Exactly solvable pieces for the spin-3/2 Heisenberg model on the square-octagon lattice with centred squares, J = (1/2, 1/3, 1)

Spins 3/2 sit on the infinite square-octagon lattice with centred squares. Its 2D cell has five sites (A1 to A4, B), and A3(0,−1) is A3 shifted by (0,−1) cells. Each cell's ten bonds form three symmetry classes:
class 1, J₁ = 1/2: A1–A2, A1–A4, A2–A3, A3–A4 (making squares)
class 2, J₂ = 1/3: A1–A3(0,−1), A2–A4(1,0) (making dimers)
class 3, J₃ = 1: A1–B, A2–B, A3–B, A4–B (spokes, making four-arm stars)
H = Σ J Sᵢ·Sⱼ counts each bond once, with ħ = 1. Bound the ground-state energy per site, e.

Let cₖ be the mean of ⟨S·S⟩ over class k. The classes have 4/5, 2/5 and 4/5 bonds per site, so e = (2/5)c₁ + (2/15)c₂ + (4/5)c₃. An operator inequality on a small piece, averaged over its symmetry copies, constrains c₁, c₂ and c₃ in any state. Minimizing e under such constraints gives a lower bound. A piece's sites are numbered as listed, and a sum of spins shares its letter with its quantum number.

Single bonds allow −15/4 ≤ c₁, c₂, c₃ ≤ 9/4, so e ≥ −5, with the optimum c = (−15/4, −15/4, −15/4).

Stars.
(a) On the three-arm star {A1, A2, A4, B}, K = S₂+S₃+S₄ and T = S₁+K give S₁·K = (1/2)T(T+1) − (1/2)K(K+1) − 15/8, with minimum −33/4 at (K, T) = (9/2, 3) (next −27/4 at (7/2, 2), then −21/4 at (5/2, 1)). Its bonds 1–2, 1–3 (class 1) and 1–4 (class 3) give 2c₁ + c₃ ≥ −33/4, which the last optimum's −45/4 violates.
(b) On the four-arm star {B, A1, A2, A3, A4}, K = S₂+S₃+S₄+S₅ and T = S₁+K give S₁·K = (1/2)T(T+1) − (1/2)K(K+1) − 15/8, with minimum −21/2 at (K, T) = (6, 9/2) (next −9 at (5, 7/2), then −15/2 at (4, 5/2)). Its four bonds of class 3 give 4c₃ ≥ −21/2, which the last optimum's −15 violates.
(c) The four-arm star {A1, A2, A4, B, A3(0,−1)} has the levels of (b). Its bonds 1–2, 1–3 (class 1), 1–5 (class 2) and 1–4 (class 3) give 2c₁ + c₂ + c₃ ≥ −21/2, which the last optimum's −15 violates.
By (a), (b) and (c), e = (1/15)(2c₁ + c₃) + (3/20)(4c₃) + (2/15)(2c₁ + c₂ + c₃) ≥ −11/20 − 63/40 − 7/5 = −141/40, now at c = (−45/16, −9/4, −21/8).

Simplices.
(d) On the triangle {A1, A4, B}, T = S₁+S₂+S₃ gives S₁·S₂ + S₁·S₃ + S₂·S₃ = (1/2)T(T+1) − 45/8, with minimum −21/4 at T = 1/2 (next −15/4 at 3/2, then −5/4 at 5/2). Its bonds 1–2 (class 1) and 1–3, 2–3 (class 3) give c₁ + 2c₃ ≥ −21/4, which the last optimum's −129/16 violates.
By c₂ ≥ −15/4 and (d), e = (2/15)c₂ + (2/5)(c₁ + 2c₃) ≥ −1/2 − 21/10 = −13/5, now at c = (−9/4, −15/4, −3/2).

Complete multipartite pieces gain nothing, as c = (−3/2, −15/4, −15/8) has the same energy and satisfies the earlier ones and all 3 inequalities kept for these pieces, which aren't listed here.

Pieces with weighted inner bonds.
(e) On the tailed triangle {A1, A3(0,−1), A2, B}, K = S₃+S₄, L = S₂+K and T = S₁+L give 4S₁·L + 3S₃·S₄ = 2T(T+1) − 2L(L+1) + (3/2)K(K+1) − 75/4, with minimum −117/4 at (K, L, T) = (1, 5/2, 1) and (2, 7/2, 2) (next −105/4 at (0, 3/2, 0) and (3, 9/2, 3)). Its bonds 1–3 (class 1), 1–2 (class 2) and 1–4, 3–4 (class 3), counted with their weights, give 4c₁ + 4c₂ + 7c₃ ≥ −117/4, which the last optimum's −273/8 violates.
(f) On the square pyramid {B, A1, A3, A2, A4}, K = S₂+S₃, L = S₄+S₅, M = K+L and T = S₁+M give 2S₁·M + K·L = T(T+1) − (1/2)M(M+1) − (1/2)L(L+1) − (1/2)K(K+1) − 15/4, with minimum −18 at (K, L, M, T) = (3, 3, 2, 1/2) and (3, 3, 3, 3/2) (next −17 at (3, 3, 4, 5/2)). Its bonds 2–4, 2–5, 3–4, 3–5 (class 1) and 1–2, 1–3, 1–4, 1–5 (class 3), counted with their weights, give 4c₁ + 8c₃ ≥ −18, which the last optimum's −21 violates.
(g) On the square pyramid {B, A1, A3, A2, A4}, K = S₂+S₃, L = S₄+S₅, M = K+L and T = S₁+M give 8S₁·M + 3K·L = 4T(T+1) − (5/2)M(M+1) − (3/2)L(L+1) − (3/2)K(K+1) − 15, with minimum −66 at (K, L, M, T) = (3, 3, 3, 3/2) and (3, 3, 4, 5/2) (next −63 at (3, 3, 2, 1/2) and (3, 3, 5, 7/2)). Its bonds 2–4, 2–5, 3–4, 3–5 (class 1) and 1–2, 1–3, 1–4, 1–5 (class 3), counted with their weights, give 12c₁ + 32c₃ ≥ −66, which the last optimum's −78 violates.
By (e), (f) and (g), e = (1/30)(4c₁ + 4c₂ + 7c₃) + (13/240)(4c₁ + 8c₃) + (1/240)(12c₁ + 32c₃) ≥ −39/40 − 39/40 − 11/40 = −89/40, now at c = (−3/2, −51/16, −3/2).

Trial states give upper bounds.
Point the spins in a plane, with A1 at 0°, A2 at 120°, A3 at 0°, A4 at 120°, B at 240°, and turn them by 180° and 180° per cell along the two axes. Then c₁ = (9/4)cos 120°, c₂ = (9/4)cos 180° and c₃ = (9/4)cos 120°, so e ≤ −33/20 = −1.65.
Or isolate the square pyramid {B, A1, A3, A2, A4}, repeated in every cell. Rotation-averaged ground states make all other bonds vanish. On {B, A1, A3, A2, A4}, K = S₂+S₃, L = S₄+S₅, M = K+L and T = S₁+M give S₁·M + (1/2)K·L = (1/2)T(T+1) − (1/4)M(M+1) − (1/4)L(L+1) − (1/4)K(K+1) − 15/8, with minimum −9 at (K, L, M, T) = (3, 3, 2, 1/2) and (3, 3, 3, 3/2). So e ≤ (−9)/5 = −9/5 = −1.8.

Each row keeps the pieces above it, except in the last column. Gaps run from the exact fractions above to the −9/5 of the product of pieces, relative to its magnitude.
pieces added | inequalities kept for these pieces (the strongest for each left side) | e ≥ | gap | e ≥ from these and single bonds
single bonds | 6 | −5.0000 | 178% | −5.0000
stars | 9 | −3.5250 | 96% | −3.5250
simplices | 1 | −2.6000 | 44% | −2.6000
complete multipartite pieces | 3 | −2.6000 | 44% | −3.3500
pieces with weighted inner bonds | 58 | −2.2250 | 24% | −2.2250
The last column also rests on:
  4c₁ + 4c₃ ≥ −27/2, from equal weights on the square pyramid {B, A1, A3, A2, A4}
  for complete multipartite pieces, e = (2/15)c₂ + (2/5)c₃ + (1/10)(4c₁ + 4c₃) ≥ −1/2 − 3/2 − 27/20 = −67/20
Of the inequalities kept in all rows together, 63 aren't printed above, as no bound in the table needs them.

So −2.2250 ≤ e ≤ −1.8000. The product of pieces, with c = (−9/4, 0, −9/8), leaves slack 99/8 in (e), 0 in (f) and 3 in (g). Multiplied by 1/30, 13/240 and 1/240, that is 97%, 0% and 3% of the gap of 17/40. With e ≤ −9/5, single bonds and the lettered inequalities force c₁ ≤ 2.000; c₂ ≤ 0.000; −2.625 ≤ c₃ ≤ 0.150.

Varying J₂ alone also uses:
  12c₁ + 40c₃ ≥ −81, from weights 10 (1–2, 1–3, 1–4, 1–5) and 3 (2–4, 2–5, 3–4, 3–5) on the square pyramid {B, A1, A3, A2, A4}
The bound is then a broken line:
J₂ | optimal c | e ≥
0 to 8/11 | (−3/2, −51/16, −3/2) | −9/5 − (51/40)J₂
8/11 to 16/19 | (−1/2, −113/32, −15/8) | −17/10 − (113/80)J₂
16/19 to 2 | (−3/76, −15/4, −153/76) | −309/190 − (3/2)J₂